Lower bounds from smaller clusters, for charges (+3, −1, −1, −2) of masses (5, 1, 1, 1)

Four point charges move in continuous three-dimensional space, with H = Σ pᵢ²/2mᵢ + Σᵢ<ⱼ qᵢqⱼ/rᵢⱼ and ħ = 1. Particles 1 to 4 have charges +3, −1, −1, −2 and masses 5, 1, 1, 1. E is the bottom of the spectrum, at zero total momentum, with identical particles symmetric in space. Labels such as 12 name groups of particles. Bound E by splitting H.

Bounds are rounded outwards (lower ones down, upper ones up). Gaps, and percentages of them, come from the printed numbers.

If H is split into pieces, E is at least the sum of their ground energies. An attraction −g/r with kinetic energy νk²/2, where the momentum k is conjugate to the separation, has the ground energy −g²/(2ν). An isolated pair has ν = 1/mᵢ + 1/mⱼ:
attracting pairs | g | ν | energy alone
12, 13 | 3 | 1.2 | −3.75
14 | 6 | 1.2 | −15

Drop the repulsions (23, 24, 34) and divide each particle's kinetic energy equally among its attractions. Rounded down, the pairs get ν₁₂ = ν₁₃ = ν₁₄ = 16/15, so E ≥ −½[2 × 9/(16/15) + 36/(16/15)] ≥ −25.313. Better, particle 1 gives all to 14. Then ν₁₂ = ν₁₃ = 1; ν₁₄ = 1.2, and E ≥ −½[2 × 9/1 + 36/1.2] = −24.000.

At zero total momentum p₁ can be eliminated, and any combination Σcₙpₙ with cⱼ − cᵢ = 1 (and c₁ = 0) is conjugate to the separation of i and j. A semidefinite program picks
k₁₂ = p₂ + 0.077p₃ + 0.034p₄, ν₁₂ = 1.171
k₁₃ = 0.077p₂ + p₃ + 0.034p₄, ν₁₃ = 1.171
k₁₄ = 0.131p₂ + 0.131p₃ + p₄, ν₁₄ = 1.196
To three decimals, Σνk² is 1.198p₂² + 1.198p₃² + 1.199p₄² + 0.402p₂·p₃ + 0.399p₂·p₄ + 0.399p₃·p₄, and twice the kinetic energy is 1.2p₂² + 1.2p₃² + 1.2p₄² + 0.4p₂·p₃ + 0.4p₂·p₄ + 0.4p₃·p₄. Unrounded, the latter minus the former is positive semidefinite. So E ≥ −½[2 × 9/1.171 + 36/1.196] ≥ −22.736.

A triple can also keep part of a repulsion. Each takes a positive part of the kinetic form, which fixes its three ν (rounded here, with their shares of the isolated values; the rest of each is spent in triples that lack that pair). Its energy is at least inf (hφ)/φ for its Hamiltonian h and any φ > 0 (Barta). Here log φ is a polynomial of 255 terms in compactified distances, and Bernstein expansions verify the infimum. With optimized shares:
123: potential −0.93/r₁₂ − 0.93/r₁₃ + 1/r₂₃, with ν₁₂ = 0.7003 (58%), ν₁₃ = 0.7003 (58%), ν₂₃ = 1.0098 (50%). Its pair 12 alone would have −0.6175, and the triple is above −0.6261.
124 (and likewise 134): potential −2.07/r₁₂ − 3/r₁₄ + 2/r₂₄, with ν₁₂ = 0.4989 (42%), ν₁₄ = 0.6000 (50%), ν₂₄ = 0.7430 (37%). Its pair 14 alone would have −7.500, and the triple is above −7.5458.
So E ≥ −0.6261 − 2 × 7.5458 ≥ −15.718.

From above, 200 correlated Gaussians give E ≤ −15.573, in ball arithmetic. Relative to that energy:
pieces | E ≥ | gap | seconds
pairs, equal shares | −25.313 | 63% | –
pairs, tuned shares | −24.000 | 54% | –
pairs, mixed momenta | −22.736 | 46% | 0.02
triples | −15.718 | 0.93% | 34
Thus −15.718 ≤ E ≤ −15.573, from the row for triples. Triples close 98% of the gap that pairs leave.

The rest is uncertified. The triples' own trial energies add up to −15.660, so up to about 40% of their gap comes from bounding them, and the rest from the splitting. With the repulsions dropped, the best triples would give about −22.7. In the Gaussian state the repulsion is 0.329 (23) and 2.84 (24, 34), or 44% of the pairs' gap of 7.163. Each triple's mean in that state exceeds its bound. The last column is the loss, relative to |E|, of the best splitting without that triple and its copies.
triple | mean | excess, over all copies | loss without it
123 | −0.5934 | 0.0327 | 3.1%
124 (×2) | −7.4903 | 0.1110 | 36%

The relaxations' optimal ⟨1/r⟩, beside the Gaussian state's:
pairs | coupling | pairs' optimum | triples' optimum | Gaussians
12, 13 | −3 | 2.56 | 0.76 | 0.772
14 | −6 | 5.02 | 4.9 | 4.95
23 | +1 | dropped | 0.19 | 0.329
24, 34 | +2 | dropped | 0.66 | 0.710